Enclosing the natural occupation numbers of cyclic P₃⁺

P₃⁺ is an equilateral triangle in the yz plane with a vertex on the z axis. It has P–P = 2.12 Å. Ĥ is the Coulomb Hamiltonian of 8 electrons (36 more are frozen) in 9 orbitals: 5a₁′² 2a₂″² 6e′⁴ of Hartree–Fock (RHF) in cc-pVDZ, and the span of their 5 most occupied MP2 natural virtuals. Its rounded integrals define a finite-basis problem, not the continuum one. Energies are in mEh, with totals counted from E(RHF) = −1021.938 Eh. The Fock levels are 5a₁′ −667, 2a₂″ −635, 6e′ −610, 2e″ −186, 2a₂′ −61 and 7e′ 52. Percentages are uncertified weights of vectors in excitations i → a of the RHF determinant (only the largest are listed).

ψ is the lowest of 1374 ¹A₁ states (in C₂v), and n₁ ≥ … ≥ n₉ are the eigenvalues of its spin-summed one-electron density matrix. Given sharp floors L under its energy and β under the next level, bound them from the energies E and occupations of trial states φ: configuration interaction truncated by excitation rank. Bounds are rounded outwards. Widths are taken from the printed bounds; other table entries, intermediate steps and diagnostics use unrounded values.

As an exception, sums of occupations come from their rounded bounds. The margin (±) from Weyl's inequality is rounded up.

The second ¹A₁ level (69% 2a₂″ → 2e″), rounded down, is β = 142. A verified Cholesky factorization of Ĥ − β plus a rank-one term proves that only ψ lies below it (this step needs the whole matrix, and is not timed below). A converged Temple bound gives L ≈ −91.531. By Eckart, the angle between φ and ψ has sin²θ ≤ (E − L)/(β − L). Half of any orbital's occupation is a probability, sin²α, and no measurement separates two states by more than their angle, so α moves by at most θ. By min–max this holds for each n_k.

CISDTQ lies 0.34080 above L, so θ ≤ arcsin √(0.34080/233.531) ≈ 0.03822. Its n₅ = 0.0559 has α = 0.1680, so ψ's lies between 2 sin²(0.1680 − θ) and 2 sin²(0.1680 + θ), in [0.033, 0.084]. Its n₄ = 1.9183 has α = 1.3673, so ψ's lies between 2 sin²(1.3673 − θ) and 2 sin²(1.3673 + θ), in [1.885, 1.946]. Weyl's inequality with the trace distance gives only n₅ = 0.0559 ± 0.0765, which does not even prove it positive. The last column divides by the uncertified true n₅ = 0.0568.
φ | dimension | ms to find φ | E − L | θ ≤ | true θ (uncertified) | n₄ of φ | of ψ | n₅ of φ | of ψ | width/n₅
RHF | 1 | <0.1 | 91.5 | 0.677 | 0.33 | 2 | [1.216, 2] | 0 | [0, 0.784] | 14
CISD | 67 | 1 | 8.08 | 0.188 | 0.082 | 1.9386 | [1.747, 2] | 0.0437 | [0, 0.217] | 3.8
CISDT | 277 | 8 | 6.04 | 0.162 | 0.068 | 1.9302 | [1.765, 1.999] | 0.0464 | [0, 0.192] | 3.4
CISDTQ | 720 | 68 | 0.341 | 0.0383 | 0.014 | 1.9183 | [1.885, 1.946] | 0.0559 | [0.033, 0.084] | 0.90
CISDTQ5 | 1119 | 260 | 0.117 | 0.0224 | 0.0077 | 1.9171 | [1.898, 1.935] | 0.0565 | [0.042, 0.073] | 0.55
CISDTQ56 | 1328 | 520 | 0.00277 | 0.00345 | 0.0011 | 1.9167 | [1.9139, 1.9195] | 0.0568 | [0.0545, 0.0592] | 0.083

With CISDTQ56's θ ≤ 0.00345:
occupation | φ's natural orbital | in φ | α | in ψ
n₁ | 100% 5a₁′ | 1.9615 | 1.4315 | [1.9595, 1.9634]
n₂, n₃ | 100% 6e′ | 1.9551 | 1.4204 | [1.9530, 1.9572]
n₄ | 100% 2a₂″ | 1.9167 | 1.3653 | [1.9139, 1.9195]
n₅ | 100% 2a₂′ | 0.0568 | 0.1694 | [0.0545, 0.0592]
n₆, n₇ | 100% 2e″ | 0.0506 | 0.1598 | [0.0484, 0.0529]
n₈, n₉ | 100% 7e′ | 0.0267 | 0.1158 | [0.0251, 0.0284]

The weak occupations, from n₅ on, add up to [0.201, 0.222], while 8 less the others gives [0.202, 0.221]. Between 0.02 and 1.98, a common rule for choosing active orbitals, lie n₁ to n₉, and provably no others. Lowering L by 0.1 would widen n₅ to [0.043, 0.072], by 1 to [0.021, 0.109] and by 10 to [0, 0.267].